Bounding H² instead of H: a compass model in a field on a star with three arms

Each site has a spin ½ with Pauli matrices X, Y, Z, and a string is a product of these. Enclose the lowest eigenvalue E₀ of
  (a) H = −3X₁X₂ − 3Y₁Y₃ − 3Z₁Z₄ − X₁ − X₂ − X₃ − X₄
  (b) H = 3Z₁Z₂ + 3Y₁Y₃ + 3X₁X₄ − Z₁ − 2Z₂ − 2Z₃ − 2Z₄

Bounds are rounded outwards (lower ones down, upper ones up). Percentages come from the rounded numbers as printed.

(a) A sum Σ aP of mutually anticommuting strings squares to Σ a², so it is at least −√(Σ a²). Splitting the terms into such groups,
  −3X₁X₂ − 3Y₁Y₃ − 3Z₁Z₄ ≥ −√(9 + 9 + 9) = −3√3
  −X₁ − X₂ − X₃ − X₄ ≥ −4 (term by term)
and E₀ ≥ −4 − 3√3 ≥ −9.1962.

In H², only commuting pairs leave cross terms:
  2(−3X₁X₂)(−X₁) = 6X₂
  2(−3X₁X₂)(−X₂) = 6X₁
  2(−3X₁X₂)(−X₃) = 6X₁X₂X₃
  2(−3X₁X₂)(−X₄) = 6X₁X₂X₄
  2(−3Y₁Y₃)(−X₂) = 6Y₁X₂Y₃
  2(−3Y₁Y₃)(−X₄) = 6Y₁Y₃X₄
  2(−3Z₁Z₄)(−X₂) = 6Z₁X₂Z₄
  2(−3Z₁Z₄)(−X₃) = 6Z₁X₃Z₄
  2(−X₁)(−X₂) = 2X₁X₂
  2(−X₁)(−X₃) = 2X₁X₃
  2(−X₁)(−X₄) = 2X₁X₄
  2(−X₂)(−X₃) = 2X₂X₃
  2(−X₂)(−X₄) = 2X₂X₄
  2(−X₃)(−X₄) = 2X₃X₄
So H² = 31 + 6X₂ + 6X₁ + 6X₁X₂X₃ + 6X₁X₂X₄ + 6Y₁X₂Y₃ + 6Y₁Y₃X₄ + 6Z₁X₂Z₄ + 6Z₁X₃Z₄ + 2X₁X₂ + 2X₁X₃ + 2X₁X₄ + 2X₂X₃ + 2X₂X₄ + 2X₃X₄.

Grouping again,
  6X₁ + 6Y₁X₂Y₃ + 6Z₁X₂Z₄ ≤ √(36 + 36 + 36) = 6√3
  6X₁X₂X₃ + 6Z₁X₃Z₄ ≤ √(36 + 36) = 6√2
  6X₁X₂X₄ + 6Y₁Y₃X₄ ≤ √(36 + 36) = 6√2
  6X₂ + 2X₁X₂ + 2X₁X₃ + 2X₂X₃ + 2X₁X₄ + 2X₂X₄ + 2X₃X₄ ≤ 18 (term by term)
Thus H² ≤ 49 + 12√2 + 6√3 and E₀ ≥ −8.7386.

For an upper bound, start from the state with X₁ = X₂ = X₃ = X₄ = 1. With c = cos θ and s = sin θ, U = exp(iθG/2) has U†PU = cP + i·sPG if P anticommutes with G. Apply U in turn for
  G = Y₁Z₃, c₁ = 15/17, s₁ = −8/17
  G = Z₁Y₄, c₂ = 15/17, s₂ = 8/17
Only products of the fixed strings have nonzero means in the starting state, so ⟨X₁X₂⟩ = ⟨X₁⟩ = c₁c₂ = 225/289, ⟨Y₁Y₃⟩ = −s₁c₂ = 120/289, ⟨Z₁Z₄⟩ = s₂ = 8/17, ⟨X₂⟩ = 1, ⟨X₃⟩ = c₁ = 15/17, ⟨X₄⟩ = c₂ = 15/17. This gives ⟨H⟩ = −3·(225/289) − 3·(120/289) − 3·(8/17) − 225/289 − 1 − 15/17 − 15/17 = −2467/289 ≤ −8.5363.

Hence −8.7386 ≤ E₀ ≤ −8.5363, a gap of 2.4% of the trial energy's depth below the spectrum's mean (at 0). Numerically (uncertified) E₀ ≈ −8.5574, so the lower bound has 90% of the slack.

(b) Grouping the terms,
  3Z₁Z₂ + 3Y₁Y₃ + 3X₁X₄ ≥ −√(9 + 9 + 9) = −3√3
  −Z₁ − 2Z₂ − 2Z₃ − 2Z₄ ≥ −7 (term by term)
and E₀ ≥ −7 − 3√3 ≥ −12.1962.

The cross terms are
  2(3Z₁Z₂)(−Z₁) = −6Z₂
  2(3Z₁Z₂)(−2Z₂) = −12Z₁
  2(3Z₁Z₂)(−2Z₃) = −12Z₁Z₂Z₃
  2(3Z₁Z₂)(−2Z₄) = −12Z₁Z₂Z₄
  2(3Y₁Y₃)(−2Z₂) = −12Y₁Z₂Y₃
  2(3Y₁Y₃)(−2Z₄) = −12Y₁Y₃Z₄
  2(3X₁X₄)(−2Z₂) = −12X₁Z₂X₄
  2(3X₁X₄)(−2Z₃) = −12X₁Z₃X₄
  2(−Z₁)(−2Z₂) = 4Z₁Z₂
  2(−Z₁)(−2Z₃) = 4Z₁Z₃
  2(−Z₁)(−2Z₄) = 4Z₁Z₄
  2(−2Z₂)(−2Z₃) = 8Z₂Z₃
  2(−2Z₂)(−2Z₄) = 8Z₂Z₄
  2(−2Z₃)(−2Z₄) = 8Z₃Z₄
So H² = 40 − 6Z₂ − 12Z₁ − 12Z₁Z₂Z₃ − 12Z₁Z₂Z₄ − 12Y₁Z₂Y₃ − 12Y₁Y₃Z₄ − 12X₁Z₂X₄ − 12X₁Z₃X₄ + 4Z₁Z₂ + 4Z₁Z₃ + 4Z₁Z₄ + 8Z₂Z₃ + 8Z₂Z₄ + 8Z₃Z₄. Shifting H cancels Z₁: (H − 6)² = 76 + 18Z₂ − 12Z₁Z₂Z₃ − 12Z₁Z₂Z₄ − 32Z₁Z₂ − 12Y₁Z₂Y₃ − 12Y₁Y₃Z₄ − 36Y₁Y₃ − 12X₁Z₂X₄ − 12X₁Z₃X₄ − 36X₁X₄ + 4Z₁Z₃ + 4Z₁Z₄ + 8Z₂Z₃ + 8Z₂Z₄ + 8Z₃Z₄ + 24Z₃ + 24Z₄.

Grouping again,
  −32Z₁Z₂ − 36Y₁Y₃ − 36X₁X₄ ≤ √(1024 + 1296 + 1296) = 4√226
  24Z₃ − 12Y₁Z₂Y₃ ≤ √(576 + 144) = 12√5
  −12Z₁Z₂Z₃ − 12X₁Z₂X₄ ≤ √(144 + 144) = 12√2
  −12X₁Z₃X₄ + 24Z₄ ≤ √(144 + 576) = 12√5
  −12Z₁Z₂Z₄ − 12Y₁Y₃Z₄ ≤ √(144 + 144) = 12√2
  18Z₂ + 4Z₁Z₃ + 8Z₂Z₃ + 4Z₁Z₄ + 8Z₂Z₄ + 8Z₃Z₄ ≤ 50 (term by term)
Thus (H − 6)² ≤ 126 + 24√2 + 24√5 + 4√226 and E₀ ≥ −10.5451.

For an upper bound, start from the state with Z₁ = −1, Z₂ = Z₃ = Z₄ = 1. Apply U in turn for
  G = Y₁X₃, c₁ = 4/5, s₁ = −3/5
  G = X₁Y₄, c₂ = 15/17, s₂ = 8/17
Then ⟨Z₁Z₂⟩ = ⟨Z₁⟩ = −c₁c₂ = −12/17, ⟨Y₁Y₃⟩ = s₁c₂ = −9/17, ⟨X₁X₄⟩ = −s₂ = −8/17, ⟨Z₂⟩ = 1, ⟨Z₃⟩ = c₁ = 4/5, ⟨Z₄⟩ = c₂ = 15/17. This gives ⟨H⟩ = 3·(−12/17) + 3·(−9/17) + 3·(−8/17) + 12/17 − 2 − 2·(4/5) − 2·(15/17) = −831/85 ≤ −9.7764.

Hence −10.5451 ≤ E₀ ≤ −9.7764, a gap of 7.9% of the trial energy's depth below the spectrum's mean (at 0). Numerically E₀ ≈ −9.8310, so the lower bound has 93% of the slack.